Charge transfer with three strictly correlated electrons on 7 sites of a kagome lattice

A finite lattice model has three electrons, at most one per site. Along two unit vectors at 60°, the sites are A (0,0), B (1,0), C (2,0), D (3,0), E (0,1), F (2,1), G (1,2):

  A B C D
   E   F
      G

The Coulomb pair energy 120/r is rounded to w = 120, 69, 60, 45, 40 at squared distances r² = 1, 3, 4, 7, 9. For 0 ≤ x ≤ 0.9 the mean occupations are ρ = A x, B 0.9 − x, C 0.9 − x, D 0.2, E 0.4, F 0.5, G 0.1 + x. A plan is a mixture of configurations (lists of occupied sites) with these means, and V(x) is the least mean repulsion of any plan.

The pair energies are
    B   C   D   E   F   G
A 120  60  40 120  45  45
B     120  60 120  69  60
C         120  69 120  69
D              45 120  60
E                  60  69
F                     120

Lower bounds. For a potential u on the sites, let c be the least of repulsion minus summed u over the 35 configurations. Averaging over a plan gives V(x) ≥ c + Σ u_i ρ_i(x), a line of slope u_A + u_G − u_B − u_C. Each u below is optimal at the stated x, and a configuration that attains c is in brackets.
1. At x = 0, u = (36, 120, 129, 45, 60, 60, 0) has c = 225 − 225 = 0 (ACF) and Σuρ = 287.1 − 213x, so V ≥ 287.1 − 213x.
2. At x = 0.9, u = (60, 75, 29, 0, 89, 65, 74) has c = 174 − 163 = 11 (ACG) and Σuρ = 169.1 + 30x, so V ≥ 180.1 + 30x.
3. Lines 1 and 2 cross at x ≈ 0.44, where u = (0, 35, 35, 6, 24, 71, 20) has c = 225 − 106 = 119 (ACF) and Σuρ = 111.3 − 50x, so V ≥ 230.3 − 50x.
4. Lines 1 and 3 cross at x ≈ 0.35, where u = (21, 96, 96, 27, 45, 51, 0) has c = 225 − 168 = 57 (ACF) and Σuρ = 221.7 − 171x, so V ≥ 278.7 − 171x.
5. Lines 2 and 3 cross at x ≈ 0.63, where u = (51, 75, 29, 0, 80, 65, 65) has c = 174 − 145 = 29 (ACG) and Σuρ = 164.6 + 12x, so V ≥ 193.6 + 12x.
6. Lines 1 and 4 cross at x = 0.2, where u = (21, 105, 105, 36, 45, 60, 0) has c = 225 − 186 = 39 (ACF) and Σuρ = 244.2 − 189x, so V ≥ 283.2 − 189x.
7. Lines 3 and 5 cross at x ≈ 0.59, where u = (0, 35, 35, 6, 29, 71, 25) has c = 174 − 60 = 114 (ACG) and Σuρ = 113.8 − 45x, so V ≥ 227.8 − 45x.
8. Lines 1 and 6 cross at x ≈ 0.16, where u = (36, 120, 120, 36, 60, 60, 0) has c = 225 − 216 = 9 (ACF) and Σuρ = 277.2 − 204x, so V ≥ 286.2 − 204x.

Upper bounds. At both ends, and wherever the highest line changes, a plan attains it:
x = 0: 0.5 BCF + 0.2 BCE + 0.1 BCG + 0.1 BDE + 0.1 CDE costs 0.5·309 + 0.2·309 + 0.1·249 + 0.1·225 + 0.1·234 = 287.1.
Lines 1 and 8, x = 0.9/9 = 0.1: 0.3 BCF + 0.2 BCG + 0.2 BDE + 0.1 ACF + 0.1 BCE + 0.1 CEF costs 0.3·309 + 0.2·249 + 0.2·225 + 0.1·225 + 0.1·309 + 0.1·249 = 265.8.
Lines 8 and 6, x = 3/15 = 0.2: 0.3 BCG + 0.2 ACF + 0.2 BDE + 0.1 BCF + 0.1 BEF + 0.1 CEF costs 0.3·249 + 0.2·225 + 0.2·225 + 0.1·309 + 0.1·249 + 0.1·249 = 245.4.
Lines 6 and 4, x = 4.5/18 = 0.25: 0.3 BCG + 0.25 ACF + 0.15 BDE + 0.15 BEF + 0.1 CEF + 0.05 BDG costs 0.3·249 + 0.25·225 + 0.15·225 + 0.15·249 + 0.1·249 + 0.05·180 = 235.95.
Lines 4 and 3, x = 48.4/121 = 0.4: 0.3 ACG + 0.3 BEF + 0.2 BDG + 0.1 ACF + 0.1 CEF costs 0.3·174 + 0.3·249 + 0.2·180 + 0.1·225 + 0.1·249 = 210.3.
Lines 3 and 7, x = 2.5/5 = 0.5: 0.3 ACG + 0.3 BEF + 0.1 ADG + 0.1 AFG + 0.1 BDG + 0.1 CEF costs 0.3·174 + 0.3·249 + 0.1·145 + 0.1·210 + 0.1·180 + 0.1·249 = 205.3.
Lines 7 and 5, x = 34.2/57 = 0.6: 0.3 ACG + 0.3 BEF + 0.2 AFG + 0.1 ADG + 0.1 DEG costs 0.3·174 + 0.3·249 + 0.2·210 + 0.1·145 + 0.1·174 = 200.8.
Lines 5 and 2, x = 13.5/18 = 0.75: 0.35 AFG + 0.15 ACG + 0.15 AEF + 0.15 BEG + 0.1 ADG + 0.1 DEG costs 0.35·210 + 0.15·174 + 0.15·225 + 0.15·249 + 0.1·145 + 0.1·174 = 202.6.
x = 0.9: 0.5 AFG + 0.3 AEG + 0.1 ADG + 0.1 DEG costs 0.5·210 + 0.3·234 + 0.1·145 + 0.1·174 = 207.1.
Mixing neighbouring plans attains it in between, so V is exact throughout. Its greatest sag below its end-to-end chord is 41.24, and relative to that the largest gap was 36% with 2 lines, 15% with 3, 5.3% with 4, 2.2% with 5 and 1.4% with 6 or 7.

At a kink two potentials are optimal, so their difference stops a combination of counts n from fluctuating:
x | slope | in every optimal plan
0.1 | −213 → −204 | n(CD) = 1
0.2 | −204 → −189 | n(DFG) = 1
0.25 | −189 → −171 | n(AEG) = 1
0.4 | −171 → −50 | 41n(FG) − 40n(BC) = 1
0.5 | −50 → −45 | n(EG) = 1
0.6 | −45 → 12 | 57n(AE) + 46n(BG) = 103
0.75 | 12 → 30 | n(AEG) = 2
For any bias b between −171 and −50, V(x) − bx is least at x = 0.4.